The spectral gap from a supersymmetric partner

(a) On the line let W = 3x³/2 − x|x| + 3x/2 and H₋ = −d²/dx² + W² − W′. Its gap Δ is the slowest relaxation rate of the diffusion dX = −2W(X)dt + √2·dB. Bound Δ.
(b) As in (a), with W = 3x³ − x|x| + 3x/2.

Bounds are rounded outwards (lower ones down, upper ones up). Percentages come from the rounded numbers as printed.

(a) With Q = d/dx + W, H₋ = Q†Q annihilates the normalizable exp(−∫W). QQ† has the same spectrum without that zero, so Δ is the lowest level of H = QQ† = −d²/dx² + V, with V = W² + W′. V and its ground state are even, so only x > 0 is written. For x > 0, V = 9x⁶/4 − 3x⁵ + 11x⁴/2 − 3x³ + 27x²/4 − 2x + 3/2.

As H = H₋ + 2W′ and
  2W′ − 23/9 = 9x² − 4x + 4/9 = 9(x − 2/9)² ≥ 0
the Bakry–Émery bound is Δ ≥ 23/9 > 2.555.

For real w(x), integrating ‖ψ′ + wψ‖² by parts gives H = A†A + U, with A = d/dx + w and U = V + w′ − w² (w(0) = 0 leaves no boundary term). As A†A ≥ 0, Δ ≥ inf U, and a number lies under U if the difference can be written with no negative term.

With w = ax, U = 9x⁶/4 − 3x⁵ + 11x⁴/2 − 3x³ + (27/4 − a²)x² − 2x + a + 3/2, and inf U is largest near a = 2.14. For w = 2x,
  w′ = 2 and w² = 4x²
  U = 9x⁶/4 − 3x⁵ + 11x⁴/2 − 3x³ + 11x²/4 − 2x + 7/2
  U − 153/50 = (25/11)(x − 11/25)² + x²(x − 1/3)²[(9/4)(x − 1/3)² + 4] + x²/198 ≥ 0
so Δ ≥ 153/50 = 3.06.

With w = bx² + ax, U = 9x⁶/4 − 3x⁵ + (11/2 − b²)x⁴ − (2ab + 3)x³ + (27/4 − a²)x² + (2b − 2)x + a + 3/2, and inf U is largest near a = 1.95 and b = 0.799. For w = 4x²/5 + 39x/20,
  w′ = 8x/5 + 39/20 and w² = 16x⁴/25 + 78x³/25 + 1521x²/400
  U = 9x⁶/4 − 3x⁵ + 243x⁴/50 − 153x³/25 + 1179x²/400 − 2x/5 + 69/20
  U − 343/100 = (9/4)x⁴(x − 2/3)² + (193/50)(x² − 153x/193 + 1/16)² + (7/450)(x − 9/16)² + 8213x²/347400 ≥ 0
so Δ ≥ 343/100 = 3.43.

No orthogonality is needed for an upper bound on the partner. The state ψ = e^(−a²x²/2) has ⟨xⁿ⁺²⟩/⟨xⁿ⟩ = (n + 1)/(2a²) and ⟨x⟩ = 1/(√π·a), and kinetic energy a²/2. So ⟨H⟩ = a²/2 + 135/(32a⁶) − 6/(√π·a⁵) + 33/(8a⁴) − 3/(√π·a³) + 27/(8a²) − 2/(√π·a) + 3/2, which has a minimum near a = 1.65, and a = 5/3 gives Δ ≤ 25/18 + 19683/100000 − 1458/(3125√π) + 2673/5000 − 81/(125√π) + 243/200 − 6/(5√π) + 3/2 < 3.530.

So 3.430 ≤ Δ ≤ 3.530, a gap of 2.9% of Δ itself. Numerically (uncertified) Δ ≈ 3.5004. On the same scale the lower bounds 2.555, 3.060 and 3.430 miss it by 27%, 13% and 2.0%, and the upper by 0.85%.

(b) For x > 0, V = 9x⁶ − 6x⁵ + 10x⁴ − 3x³ + 45x²/4 − 2x + 3/2.

As H = H₋ + 2W′ and
  2W′ − 25/9 = 18x² − 4x + 2/9 = 18(x − 1/9)² ≥ 0
the Bakry–Émery bound is Δ ≥ 25/9 > 2.777.

With w = ax, U = 9x⁶ − 6x⁵ + 10x⁴ − 3x³ + (45/4 − a²)x² − 2x + a + 3/2, and inf U is largest near a = 3.14. For w = 3x,
  w′ = 3 and w² = 9x²
  U = 9x⁶ − 6x⁵ + 10x⁴ − 3x³ + 9x²/4 − 2x + 9/2
  U − 102/25 = (x − 1/3)²(9x⁴ + 9x² + 3x + 7/6) + (25/12)(x − 28/75)² ≥ 0
so Δ ≥ 102/25 = 4.08.

With w = bx³ + ax, U = (9 − b²)x⁶ − 6x⁵ + (10 − 2ab)x⁴ − 3x³ + (−a² + 3b + 45/4)x² − 2x + a + 3/2, and inf U is largest near a = 3.28 and b = 1.59. For w = 8x³/5 + 49x/15,
  w′ = 24x²/5 + 49/15 and w² = 64x⁶/25 + 784x⁴/75 + 2401x²/225
  U = 161x⁶/25 − 6x⁵ − 34x⁴/75 − 3x³ + 4841x²/900 − 2x + 143/30
  U − 1137/250 = (x − 1/4)²[(x − 4/5)²(161x²/25 + 37x/5 + 82/15) + 31x³/250 + 59x²/10000] + 123x³/2000 + 4393x²/288000 ≥ 0
so Δ ≥ 1137/250 = 4.548.

The state ψ = e^(−a²x²/2) has ⟨xⁿ⁺²⟩/⟨xⁿ⟩ = (n + 1)/(2a²) and ⟨x⟩ = 1/(√π·a), and kinetic energy a²/2. So ⟨H⟩ = a²/2 + 135/(8a⁶) − 12/(√π·a⁵) + 15/(2a⁴) − 3/(√π·a³) + 45/(8a²) − 2/(√π·a) + 3/2, which has a minimum near a = 2.00, and a = 2 gives Δ ≤ 2 + 135/512 − 3/(8√π) + 15/32 − 3/(8√π) + 45/32 − 1/√π + 3/2 < 4.652.

So 4.548 ≤ Δ ≤ 4.652, a gap of 2.3% of Δ itself. Numerically (uncertified) Δ ≈ 4.6125. On the same scale the lower bounds 2.777, 4.080 and 4.548 miss it by 40%, 12% and 1.4%, and the upper by 0.86%.